Bounds on the spin states of a ligand-bridged chain of ions of spin 1/2, 1 and 1/2

The cluster has six orbitals and eight electrons, with model parameters in eV:
- ions A and C: orbital d₁ at ε = 1; U = 4
- ligands L and M: orbital p at ε = −4; U = 4
- ion B: orbitals d₁ and d₂ at ε = −1.4; U = 4, J = 0.8
Each atom has Σ εᵢnᵢ + U Σ nᵢ↑nᵢ↓, plus Kanamori's (U − 5J/2)nᵢnⱼ − 2J Sᵢ·Sⱼ + J(c†ᵢ↑c†ᵢ↓cⱼ↓cⱼ↑ + h.c.) for each pair of its orbitals. The hopping −t Σσ (c†ᵢσ cⱼσ + h.c.) has t = 1.5 for A(d₁)–L(p), B(d₁)–L(p), B(d₁)–M(p) and C(d₁)–M(p).

E(S) is this finite model's lowest energy with total spin S, measured from −7.2 eV, the rounded minimum without hopping. Which spin is lowest, and how much of the Hilbert space does a proof need?

Bounds are rounded outwards (lower ones down, upper ones up, after a tiny safety margin that can shift even round values). Unless stated otherwise, differences and percentages come from the printed numbers.

Write n(s) for an atom with n electrons and spin s. The atomic multiplets used below are
- A and C: 0(0) at 0; 1(1/2) at 1; 2(0) at 6
- L and M: 0(0) at 0; 1(1/2) at −4; 2(0) at −4
- B: 1(1/2) at −1.4; 2(1) at −1.2; 2(0) at 0.4; 3(1/2) at 3.8

Sort the states of spin S into classes by the multiplet on each atom, merging classes that differ by a symmetry of the bond pattern. If a state's parts have lengths xₖ, then ⟨H⟩ ≥ Σ fₖxₖ² − 2Σ τₖₗxₖxₗ, where fₖ is class k's atomic energy and τₖₗ, for l < k, is the norm of the hopping between two classes. So this comparison matrix's lowest eigenvalue bounds E(S) from below. H also conserves the parity of the electron count in each of {A(d₁), L(p), B(d₁), M(p), C(d₁)} and B(d₂), so each parity sector can have its own matrix, and E(S) is at least the least of their bounds. Numerically a lowest state lies in (odd, odd) for S = 0, 1 and 2. There the matrix has 20 classes for S = 0, 20 classes for S = 1 and six classes for S = 2, of which the table lists the main ones.

class | A L B M C | f | τ to earlier rows, S = 0 | τ to earlier rows, S = 1 | τ to earlier rows, S = 2 | x² at the bound, S = 0 | true weight
1 | 1(1/2) 2(0) 2(1) 2(0) 1(1/2) | 0 | – | – | – | 0.523 | 0.682
2 | 1(1/2) 2(0) 2(0) 2(0) 1(1/2) | 1.6 | – | – | no such state | 0.094 | <10⁻⁵
3 | 1(1/2) 2(0) 3(1/2) 2(0) 0(0) | 4 | – | – | no such state | 0.023 | 0.015
4 | 2(0) 2(0) 2(1) 2(0) 0(0) | 4 | no such state | – | no such state | – | –
5 | 2(0) 2(0) 1(1/2) 2(0) 1(1/2) | 4.8 | – | – | no such state | 0.020 | 0.018
6 | 1(1/2) 2(0) 3(1/2) 1(1/2) 1(1/2) | 5 | 2.12 to 1, 2.12 to 2, 2.12 to 3 | 2.12 to 1, 2.12 to 2, 2.12 to 3 | 2.12 to 1 | 0.168 | 0.115
7 | 2(0) 1(1/2) 2(1) 2(0) 1(1/2) | 5 | 2.12 to 1, 1.84 to 5 | 2.12 to 1, 1.84 to 5 | 2.12 to 1 | 0.107 | 0.134
8 | 2(0) 2(0) 2(1) 1(1/2) 1(1/2) | 5 | 1.84 to 5 | 2.12 to 4, 1.84 to 5 | – | 0.005 | 0.003
9 | 2(0) 1(1/2) 2(0) 2(0) 1(1/2) | 6.6 | 2.12 to 2, 1.06 to 5 | 2.12 to 2, 1.06 to 5 | no such state | 0.018 | 0.0008
10 | 2(0) 2(0) 2(0) 1(1/2) 1(1/2) | 6.6 | 1.06 to 5 | 1.06 to 5 | no such state | 0.002 | 0.002
11 | 2(0) 1(1/2) 3(1/2) 2(0) 0(0) | 9 | 1.50 to 3 | 1.50 to 3, 1.50 to 4 | no such state | 0.002 | 0.001
12 | 2(0) 1(1/2) 2(1) 1(1/2) 2(0) | 10 | 2.12 to 7 | 2.12 to 7 | 2.12 to 7 | 0.005 | 0.006
13 | 2(0) 1(1/2) 3(1/2) 1(1/2) 1(1/2) | 10 | 1.50 to 6, 1.50 to 7, 1.50 to 8, 1.50 to 9, 1.50 to 10, 2.12 to 11 | 1.50 to 6, 1.50 to 7, 1.50 to 8, 1.50 to 9, 1.50 to 10, 2.12 to 11 | 1.50 to 6, 1.50 to 7, 1.50 to 8 | 0.019 | 0.012
14 | 2(0) 0(0) 3(1/2) 2(0) 1(1/2) | 14 | 2.12 to 6, 1.84 to 7, 1.06 to 9 | 2.12 to 6, 1.84 to 7, 1.06 to 9 | no such state | 0.010 | 0.008
the rest | … | … | … | … | … | 0.004 | 0.003

With their entries unrounded, the whole matrices' lowest eigenvalues are at least −2.160, −2.163 and −1.522. Next, keep all states below a cut in f. Alone they give an upper bound. Keeping their coupling to the rest, whose own block is replaced by floors from its comparison matrix, gives a lower bound. For S = 0 the cuts keep 1, 3, 28, 55 and 90 of 105 states. The last row is a verified diagonalization, and the others took 0.3 s in all.

method | E(0) | E(1) | E(2)
classes by charge alone | ≥ −2.672 | ≥ −2.656 | ≥ −1.555
classes by multiplet | ≥ −2.597 | ≥ −2.577 | ≥ −1.555
classes by multiplet and parity | ≥ −2.160 | ≥ −2.163 | ≥ −1.522
cut at 1 eV | [−2.160, 0.001] | [−2.163, 0.001] | [−1.522, 0.001]
cut at 3 eV | [−2.160, 0.001] | [−2.163, 0.001] | [−1.522, 0.001]
cut at 6 eV | [−2.160, −1.521] | [−2.020, −1.484] | [−1.522, −1.405]
cut at 10 eV | [−1.945, −1.529] | [−1.806, −1.492] | [−1.522, −1.405]
cut at 16 eV | [−1.810, −1.795] | [−1.735, −1.722] | [−1.522, −1.521]
all states | [−1.8092, −1.8091] | [−1.7341, −1.7340] | [−1.5211, −1.5210]

For S = 0 the multiplet bound in the sector shown misses the last row's upper end by 0.3509 eV, or 19% of |E(0)|, which measures the gain from hopping. Making the true state's couplings between classes all negative accounts for 0.2% of the unrounded slack; that part is interference around loops of classes. The ground state is a singlet, and the triplet is 75.0 to 75.2 meV higher. Given its upper bound, the rows down to the cut at 10 eV already exclude the other spins shown. Comparing the bounds by multiplet and parity with each other would wrongly favour S = 1.

With every hopping scaled, the bound by multiplet and parity and a numerical eigenvector give these brackets.

factor | E(0) | E(1) | E(2) | width/|E(0)|
0.25 | [−0.1150, −0.1126] | [−0.1150, −0.1121] | [−0.11097, −0.11096] | 2.1%
0.5 | [−0.488, −0.452] | [−0.488, −0.444] | [−0.42744, −0.42743] | 8.0%
1.5 | [−4.773, −3.939] | [−4.790, −3.804] | [−2.99348, −2.99347] | 21%
2 | [−7.894, −6.614] | [−7.871, −6.428] | [−4.67141, −4.67140] | 19%